Hydrogen in a spherical cavity with a screening cloud: Temple and Lehmann bounds

In atomic units, H = −½∇² − 1/r + 0.5 − (1/54)r² acts in the 3D continuum region r < 3, with ψ = 0 at r = 3. The terms after the first two are the potential of a uniform cloud of charge −1 that fills the ball. Enclose E, the lowest level with ℓ = 0. Levels are counted within that sector.

Bounds, including intermediate ones, are rounded outwards (lower ones down, upper ones up). Gaps and percentages come from the printed numbers.

If E < ρ ≤ E₂, the second level, then (H − E)(H − ρ) ≥ 0. That gives Temple's E ≥ ⟨H⟩ − variance/(ρ − ⟨H⟩) whenever ⟨H⟩ < ρ. The terms 0.5 − (1/54)r² are at least 1/3. Removing the wall at r = 3 lowers every level, to the Coulomb level n = 2, so E₂ ≥ −1²/(2·2²) + 1/3 ≥ 0.2083. A share 0.48 of the kinetic energy holds −1/r above its level n = 1, −0.5/0.48. The other 0.52 sees the empty cavity, whose second level exceeds 2.193, so E₂ ≥ 0.52·2.193 − 0.5/0.48 + 1/3 ≥ 0.4320. The tangent 1/r ≤ (1/8)/r² + 2 turns the empty cavity's Bessel order 1/2 into 0. That function's second positive zero exceeds 5.52, so E₂ ≥ 5.52²/18 − 2 + 1/3 ≥ 0.02613. For a higher floor, a polynomial with one node whose local energy Hψ/ψ is proved to exceed 1.55 shows that E₂ does too. Rounding down, take ρ = 1.5.

Put r = 3x and write the radial function as f(x). On 0 < x < 1,
  Hf = [−x f″ − 2f′ − (6 − 9x + 3x³)f]/(18x).
The measure is x² dx, and f needs f(1) = 0. The first three basis functions are
  f₁ = 1 − x,  Hf₁ = −(2/9)/x + 5/6 − ½x − (1/6)x² + (1/6)x³
  f₂ = x − x²,  Hf₂ = −(1/9)/x + (5/6)x − ½x² − (1/6)x³ + (1/6)x⁴
  f₃ = x² − x³,  Hf₃ = −1/3 + (1/3)x + (5/6)x² − ½x³ − (1/6)x⁴ + (1/6)x⁵
i, j | ⟨fᵢ, fⱼ⟩ | ⟨fᵢ, Hfⱼ⟩ | ⟨Hfᵢ, Hfⱼ⟩
1, 1 | 1/30 | 11/1890 | 451/45360
1, 2 | 1/60 | 83/15120 | 923/90720
2, 2 | 1/105 | 1/168 | 1591/124740
1, 3 | 1/105 | 31/7560 | 997/124740
2, 3 | 1/168 | 37/7560 | 12527/997920
3, 3 | 1/252 | 46/10395 | 32089/2162160

Alone, f₁ has ⟨H⟩ = 11/63 ≈ 0.1746 and variance 0.2678. Subtracting 0.2678/1.325 ≈ 0.2021 gives E ≥ −0.028.
The 2×2 secular equation 9072ε² − 16200ε + 1031 = 0 has roots 0.066088 and 1.7197 (rounded up), so E ≤ 0.066088. Lehmann's vector, which maximizes the Temple bound, is near
  f = 2f₁ − f₂ = 2 − 3x + x²,
  Hf = −(1/3)/x + 5/3 − (11/6)x + (1/6)x² + ½x³ − (1/6)x⁴,
with ⟨H⟩ = 55/576 ≈ 0.095 and variance 0.1461. Subtracting 0.1461/1.405 ≈ 0.104 gives E ≥ −0.009.
The 3×3 secular equation 21384ε³ − 136728ε² + 166857ε − 7544 = 0 has roots 0.047010, 1.5715 and 4.7755 (rounded up), so E ≤ 0.047010. Lehmann's vector is near
  f = 11f₁ − 20f₂ + 10f₃ = 11 − 31x + 30x² − 10x³,
  Hf = −(2/9)/x + 35/6 − (113/6)x + (33/2)x² + (1/6)x³ − 5x⁴ + (5/3)x⁵,
with ⟨H⟩ = 1181/12903 ≈ 0.0915 and variance 0.07137. Subtracting 0.07137/1.409 ≈ 0.0507 gives E ≥ 0.0408.

More polynomials close the gap, which is given relative to Δ = E₂ − E ≈ 1.51:
functions | Ritz upper | Temple with Ritz's vector | Lehmann lower | gap/Δ | seconds
1 | 0.18 | −0.03 | −0.03 | 0.14 | 0.001
2 | 0.067 | −0.035 | −0.009 | 0.050 | 0.002
3 | 0.0471 | 0.0287 | 0.0414 | 0.0038 | 0.003
4 | 0.04554 | 0.04438 | 0.04499 | 3.6e-4 | 0.005
6 | 0.04548858 | 0.04548796 | 0.04548829 | 1.9e-7 | 0.008
8 | 0.0454885623757 | 0.0454885623736 | 0.0454885623748 | 6.0e-13 | 0.01

The lower bound that each floor gives, with three functions:
floor | ρ | Lehmann
free atom | 0.2083 | −0.09679
shared kinetic energy | 0.432 | −0.01166
inverse-square tangent | 0.02613 | no bound
local energy | 1.55 | 0.04479
At ρ = 1.5, raising the lower bound from 0.0414 to 0.0454885623748 closes 72% of the 3-function gap.

Local-energy bounds on the lowest level at four values of ℓ:
ℓ | lower | upper
0 | 0.0454 | 0.0455
1 | 0.9244 | 0.9245
2 | 1.7224 | 1.7225
3 | 2.6241 | 2.6242
So E lies below every level of ℓ = 1, 2 and 3.